Testing a trial state with one node for a hindered plane rotor

A plane rotor has H = −d²/dθ² + V with V = 2 cos 2θ, on 2π-periodic functions and in units of its rotational constant. E₀ < E₁ < … are its levels among states odd in θ. Writing ψ = f(θ) sin θ turns H into −∇² + V on f, where ∇²f = f″ + 2f′ cot θ, with weight sin²θ, and V gains the constant 1. With c = cos θ ∈ [−1, 1] and the constant 1 included, V = 4c² − 1. The state f = c − 1/3 has as many nodes as the eigenfunction of E₁, and mean energy C. Prove or refute the claim E₁ ≤ C.

Bounds are rounded outwards (lower ones down, upper ones up), and C is rounded towards E₁. Gaps and percentages come from the rounded numbers as printed.

The variational principle covers the trial state only if it is orthogonal to the exact lowest state. Here f′ = −sin θ. Averaging over the normalized measure, ⟨cⁿ⁺²⟩/⟨cⁿ⟩ = (n + 1)/(n + 4) and odd moments vanish, so ⟨c²⟩ = 1/4 and ⟨c⁴⟩ = 1/8. Then
  norm = ⟨c² − 2c/3 + 1/9⟩ = 1/4 + 1/9 = 13/36
  kinetic = ⟨−c² + 1⟩ = −1/4 + 1 = 3/4
  potential = ⟨4c⁴ − 8c³/3 − 5c²/9 + 2c/3 − 1/9⟩ = 1/2 − 5/36 − 1/9 = 1/4
so C = (3/4 + 1/4)/(13/36) = 36/13 < 2.770.

Let ξ = P exp(−∫W dθ) have one node in 0 < θ < π. States that vanish at ξ's node form a subspace of codimension one, on which Barta's argument works on each side, so E₁ ≥ inf U with U = Hξ/ξ = V + div W − W² + (2WP′ − ∇²P)/P and div W = W′ + 2W cot θ. W is chosen to cancel the pole, and primes mean d/dθ. Take P = c and W = −(2c/3) sin θ. Then
  2WP′ − ∇²P = 13c/3 − 4c³/3 = (13/3 − 4c²/3)c
  V + div W − W² = 4c⁴/9 + 8c²/9 − 1/3
  U = 4c⁴/9 − 4c²/9 + 4
  U − 35/9 = 4c⁴/9 − 4c²/9 + 1/9 = (4/9)(c² − 1/2)² ≥ 0
so E₁ ≥ 35/9 > 3.888. That exceeds C, so the claim is false.

A second Ritz value is always an upper bound. Take φ = 1 and the orthogonal χ = c. Matrix elements are taken as (g, Hh) = ∫(g′h′ + Vgh). Averaging over the normalized measure, ⟨cⁿ⁺²⟩/⟨cⁿ⟩ = (n + 1)/(n + 4) and odd moments vanish, so ⟨c²⟩ = 1/4 and ⟨c⁴⟩ = 1/8. Then
  (φ, Hφ) = ⟨4c² − 1⟩ = 1 − 1 = 0
  (φ, Hχ) = ⟨4c³ − c⟩ = 0
  (χ, Hχ) = ⟨4c⁴ − 2c² + 1⟩ = 1/2 − 1/2 + 1 = 1
  ‖χ‖² = ⟨c²⟩ = 1/4
The Ritz values solve E(E − 4) = 0, so E₀ ≤ 0 and E₁ ≤ 4.

So 3.888 ≤ E₁ ≤ 4.000, a gap of 2.8% of the spacing E₁ − E₀ (4.03). Numerically (uncertified) E₁ ≈ 3.9170. On the same scale the lower bound misses it by 0.72%, and the upper by 2.1%.